A donor with mass ratio 5 in a cavity of radius 2: a lower bound from the local energy, built term by term

An electron moves at distance r from a charge 1 fixed at the origin, and at distance ρ from the z axis. Its mass is 5 along z and 1 across, so throughout, the z terms of ∇² and of products of gradients are divided by 5. A hard wall confines it to r ≤ 2. E is the ground-state energy. In the crystal's effective atomic units
  H = −∇²/2 + V, with V = −1/r.
A large variational calculation gives E ≈ −0.65108 (computed). The task is to prove a lower bound without a basis set.

The configurations are 0 ≤ ρ ≤ r ≤ 2. The lowest state is unique and has no nodes, so it is a function of r and ρ. With Δ = ∇²,
  |∇r|² = 1/5 + 4ρ²/(5r²), |∇ρ|² = 1, ∇r·∇ρ = ρ/r, Δr = 2/r − 4ρ²/(5r³), Δρ = 1/ρ.

The local energy of φ = exp(−S) is
  W = Hφ/φ = V + ΔS/2 − |∇S|²/2.
For any state ψ of this form, integration by parts gives ⟨ψ|H − W|ψ⟩ = ∫|∇ψ − ψ∇φ/φ|²/2 ≥ 0, so E ≥ inf W (Barta's inequality). Here S must be finite inside the region. It may have cusps, but no kink across a surface, which would add a delta function to W. W is concave in the coefficients of S, so optimizing them is a convex problem with one constraint for each configuration, and only a few constraints are active. Adding a multiple of f to S changes W at the rate Δf/2 − ∇S·∇f. It can raise the best bound by at most its coefficient times the sum of these rates, weighted by the active constraints' Lagrange multipliers. Limits are for ε → 0⁺. Where W diverges, the constraint is that its leading coefficient is not negative, and the rates are those of that coefficient. The rates use the printed coefficients. Multipliers and optimized values are only computed. The multipliers add up to 1, apart from those where W diverges, and negligible ones are left out. “Proved” means that W ≥ the bound, with its denominators cleared, was verified rigorously for all configurations by Bernstein subdivision. Proved bounds are rounded down, and the gaps and their percentages come from the bounds and E as printed.

Start with S = αr + β ln(4 − r²), for which
  W = (α − 1)/r − 2αρ²/(5r³) − 11β/(5(4 − r²)) − 2βr²/(5(4 − r²)²) − 8βρ²/(5(4 − r²)²) − (α − 2βr/(4 − r²))²/10 − 2ρ²(α − 2βr/(4 − r²))²/(5r²).
With β = 0 and α = 1.67, E ≥ −1.4 is proved, which leaves a gap of 0.75 to the computed E.
At the optimum, the active constraints are:
  (1) r = 1, ρ = 1 (perpendicular to the axis): W = −α²/2 + 2αβ/3 − 2β²/9 + 3α/5 − 43β/45 − 1, multiplier 1
  (2) r = ε, ρ = ε (at the origin, perpendicular to the axis): εW → 3α/5 − 1, multiplier 1.8
  (3) r = 2 − ε, ρ = 0 (at the wall, along the axis): ε²W → −β²/10 − β/10, multiplier 1.6
Constraint (1) lies on r = ρ, where
  W = (3α − 5)/(5ρ) − 11β/(5(4 − ρ²)) − 2βρ²/(4 − ρ²)² − (α − 2βρ/(4 − ρ²))²/2.

Each new term comes from a scan of simple ones, with constants sized from the variational wave function. Every candidate in turn is added, with all the coefficients roughly optimized, and one is picked by how much of the gap it closes, with a penalty for a long Δf. The other candidates shown are sampled afterwards, favouring those that gain, but leaving out any that beat it or nearly tie. Pairs of the candidates shown are tried too, though some may be skipped. A pair is kept only if it looks clearly better than those tried that include the term picked and have no tiny coefficient. The search also tries dropping a term that it added earlier, or changing any constant in it. These tries are reported only when they are adopted.

Round 1. About 60 candidates are tried for a term γf, including these:
  f = ρ³/r², Δf = 9ρ/r² − 74ρ³/(5r⁴) + 32ρ⁵/(5r⁶).
  f = ρ⁴, Δf = 16ρ².
  f = ρ⁴/r³, Δf = 16ρ²/r³ − 138ρ⁴/(5r⁵) + 12ρ⁶/r⁷.
  f = ρ⁴/(1 + r)⁴, Δf = 16ρ²/(1 + r)⁴ − 40ρ⁴/(r(1 + r)⁵) + 16ρ⁶/(5r³(1 + r)⁵) + 16ρ⁶/(r²(1 + r)⁶) + 4ρ⁴/(1 + r)⁶.
One more from the sample is left out, because its weighted sum of rates is unreliable.
With all the coefficients optimized again:
  f | rates at (1), (2), (3) | weighted sum | best γ | bound
  ρ³/r² | −1.4, 0.3, 0 | −0.86 | −0.45 | −1.04
  ρ⁴ | 1.3, 0, 0 | 1.3 | no gain (meaning under about 1% of what is left to gain)
  ρ⁴/r³ | −1.5, 0.2, 0 | −1.1 | −0.30 | −1.07
  ρ⁴/(1 + r)⁴ | −0.13, 0, 0 | −0.13 | −1.1 | −1.37
Keep ρ³/r², so that S = αr + β ln(4 − r²) + γρ³/r².
With γ = −0.45, β = 0 and α = 1.9, E ≥ −1.05 is proved, which leaves a gap of 0.40.
At the optimum, the active constraints are:
  (1) r = 1.33, ρ = 1.33 (perpendicular to the axis): multiplier 0.94
  (2) r = 1.5, ρ = 1.5 (perpendicular to the axis): multiplier 0.06
  (3) r = 1.5ε, ρ = ε (at the origin, at 42° to the axis): εW → 74α/135 + 2986γ/3645 − 2/3, multiplier 1.3
  (4) r = ε, ρ = ε (at the origin, perpendicular to the axis): εW → 0.6α + 0.3γ − 1, multiplier 0.45

Round 2. About 60 candidates are tried for a term δf, including these:
  f = ρ²/(2 + ρ), Δf = 4/(2 + ρ) − 5ρ/(2 + ρ)² + 2ρ²/(2 + ρ)³.
  f = ρ⁴/(0.2 + r²), Δf = 16ρ²/(0.2 + r²) − 102ρ⁴/(5(0.2 + r²)²) + 8r²ρ⁴/(5(0.2 + r²)³) + 32ρ⁶/(5(0.2 + r²)³).
  f = ρ⁴/r², Δf = 16ρ²/r² − 94ρ⁴/(5r⁴) + 32ρ⁶/(5r⁶).
  f = ρ²/r, Δf = 4/r − 28ρ²/(5r³) + 12ρ⁴/(5r⁵).
With all the coefficients optimized again:
  f | rates at (1), (2), (3), (4) | weighted sum | best δ | bound
  ρ²/(2 + ρ) | −0.58, −0.66, 0, 0 | −0.58 | −0.86 | −0.85
  ρ⁴/(0.2 + r²) | −2.0, −2.5, 0, 0 | −2.0 | −0.24 | −0.93
  ρ⁴/r² | −2.1, −2.6, 0, 0 | −2.1 | −0.28 | −0.83
  ρ²/r | −1.15, −1.18, 0.662, 0.4 | −0.11 | −0.25 | −1.02
Keep ρ⁴/r², so that S = αr + β ln(4 − r²) + γρ³/r² + δρ⁴/r².
With δ = −0.28, γ = −0.6, β = −0.99 and α = 2.12, E ≥ −0.84 is proved, which leaves a gap of 0.19.
At the optimum, the active constraints are:
  (1) r = 0.62, ρ = 0.62 (perpendicular to the axis): multiplier 0.851
  (2) r = 1.19, ρ = 0.84 (at 45° to the axis): multiplier 0.14
  (3) r = 1.88, ρ = 1.03 (at 33° to the axis): multiplier 0.009
  (4) r = 1.6ε, ρ = ε (at the origin, at 39° to the axis): εW → 135α/256 + 13425γ/16384 − 5/8, multiplier 1.1

Round 3. About 60 candidates are tried for a term ηf, including these:
  f = ρ⁴/(0.5 + r²), Δf = 16ρ²/(0.5 + r²) − 102ρ⁴/(5(0.5 + r²)²) + 8r²ρ⁴/(5(0.5 + r²)³) + 32ρ⁶/(5(0.5 + r²)³).
  f = ln(0.1 + r² − ρ²), Δf = 2/(5(0.1 + r² − ρ²)) − 4r²/(5(0.1 + r² − ρ²)²) + 4ρ²/(5(0.1 + r² − ρ²)²).
  f = ρ²/(r(0.2 + r)), Δf = 4/(r(0.2 + r)) − 28ρ²/(5r³(0.2 + r)) + 12ρ⁴/(5r⁵(0.2 + r)) − 28ρ²/(5r²(0.2 + r)²) + 12ρ⁴/(5r⁴(0.2 + r)²) + 2ρ²/(5r(0.2 + r)³) + 8ρ⁴/(5r³(0.2 + r)³).
  f = ρ²/(0.2 + r), Δf = 4/(0.2 + r) − 6ρ²/(r(0.2 + r)²) + 4ρ⁴/(5r³(0.2 + r)²) + 8ρ⁴/(5r²(0.2 + r)³) + 2ρ²/(5(0.2 + r)³).
  f = ρ³/(0.2 + r)², Δf = 9ρ/(0.2 + r)² − 16ρ³/(r(0.2 + r)³) + 8ρ⁵/(5r³(0.2 + r)³) + 24ρ⁵/(5r²(0.2 + r)⁴) + 6ρ³/(5(0.2 + r)⁴).
With all the coefficients optimized again:
  f | rates at (1), (2), (3), (4) | weighted sum | best η | bound
  ρ⁴/(0.5 + r²) | 0.60, 0.72, −2.6, 0 | 0.59 | 0.11 | −0.784
  ln(0.1 + r² − ρ²) | 2, −1.3, −2.2, 0 | 1.5 | 0.040 | −0.786
  ρ²/(r(0.2 + r)) | −0.92, −0.30, −1.2, 3.4 | 2.9 | 0.034 | −0.804
  ρ²/(0.2 + r) | −0.68, −0.26, −3.1, 0 | −0.64 | −0.33 | −0.778
  ρ³/(0.2 + r)² | −0.58, 0.060, −1.9, 0 | −0.50 | −0.13 | −0.790
Keep ρ²/(0.2 + r), so that S = αr + β ln(4 − r²) + γρ³/r² + δρ⁴/r² + ηρ²/(0.2 + r).
With η = −0.3, δ = −0.2, γ = −0.53, β = −0.98 and α = 2.24, E ≥ −0.782 is proved, which leaves a gap of 0.13.
At the optimum, the active constraints are:
  (1) r = 0.5, ρ = 0.5 (perpendicular to the axis): multiplier 0.65
  (2) r = 0.35, ρ = 0.23 (at 41° to the axis): multiplier 0.27
  (3) r = 1.65, ρ = 1.65 (perpendicular to the axis): multiplier 0.08

Round 4. About 60 candidates are tried for a term ζf, including these:
  f = ln(0.1 + r² − ρ²).
  f = ln(0.2 + r), Δf = 2/(r(0.2 + r)) − 4ρ²/(5r³(0.2 + r)) − 1/(5(0.2 + r)²) − 4ρ²/(5r²(0.2 + r)²).
  f = r², Δf = 22/5.
  f = ρ²/(0.2 + r)², Δf = 4/(0.2 + r)² − 12ρ²/(r(0.2 + r)³) + 8ρ⁴/(5r³(0.2 + r)³) + 24ρ⁴/(5r²(0.2 + r)⁴) + 6ρ²/(5(0.2 + r)⁴).
  f = ρ²/(2 + r²), Δf = 4/(2 + r²) − 62ρ²/(5(2 + r²)²) + 8r²ρ²/(5(2 + r²)³) + 32ρ⁴/(5(2 + r²)³).
With all the coefficients optimized again:
  f | rates at (1), (2), (3) | weighted sum | best ζ | bound
  ln(0.1 + r² − ρ²) | 2, −1.1, 2 | 1.2 | 0.035 | −0.749
  ln(0.2 + r) | −1.4, 1.8, −1.7 | −0.56 | −0.045 | −0.758
  r² | 0.70, 1.6, −8.6 | 0.20 | 0.031 | −0.773
  ρ²/(0.2 + r)² | −1.2, 1.7, −0.42 | −0.35 | −0.066 | −0.763
  ρ²/(2 + r²) | 0.014, 0.70, −1.0 | 0.12 | 0.081 | −0.772
Keep ln(0.1 + r² − ρ²), so that S = αr + β ln(4 − r²) + γρ³/r² + δρ⁴/r² + ηρ²/(0.2 + r) + ζ ln(0.1 + r² − ρ²).
With ζ = 0.034, η = −0.1, δ = −0.21, γ = −0.516, β = −0.998 and α = 2.027, E ≥ −0.752 is proved, which leaves a gap of 0.10.
At the optimum, the active constraints are:
  (1) r = 1.08, ρ = 1.05 (at 76° to the axis): multiplier 0.4
  (2) r = 0.32, ρ = 0.32 (perpendicular to the axis): multiplier 0.28
  (3) r = 0.44, ρ = 0.31 (at 45° to the axis): multiplier 0.27
  (4) r = 0.21, ρ = 0.14 (at 42° to the axis): multiplier 0.04
  (5) r = 1.81, ρ = 1.8 (at 84° to the axis): multiplier 0.01

Round 5. Try other constants in the term ρ²/(0.2 + r), written as ρ²/(k + r):
  k = 0.03: −0.727
  k = 0.1: −0.739
  k = 0.5: −0.754
  k = 1: −0.758
Keep k = 0.03, so that S = αr + β ln(4 − r²) + γρ³/r² + δρ⁴/r² + ηρ²/(0.03 + r) + ζ ln(0.1 + r² − ρ²).
With ζ = 0.028, η = −0.5, δ = −0.22, γ = −0.308, β = −1 and α = 2.236, E ≥ −0.729 is proved, which leaves a gap of 0.078.

So far, S = 2.236r − ln(4 − r²) − 0.308ρ³/r² − 0.22ρ⁴/r² − 0.5ρ²/(0.03 + r) + 0.028 ln(0.1 + r² − ρ²)
gives E ≥ −0.729. The gap is 10% of the first one. Optimized, all the terms give −0.727, and leaving out one that was added earlier would give:
  without ρ³/r²: −0.782
  without ρ⁴/r²: −0.92
  without ρ²/(0.03 + r): −0.786

The search went further. Those steps are left out, as each gained little or was not proved, but they did lead to a better bound. The best one proved is E ≥ −0.722, which leaves a gap of 0.071, and comes from
  S = 2.237r − ln(4 − r²) − 0.3ρ³/r² − 0.22ρ⁴/r² − 0.44ρ²/(0.03 + r) + 0.04 ln(0.1 + r² − ρ²) − 0.09ρ²/(0.2 + ρ).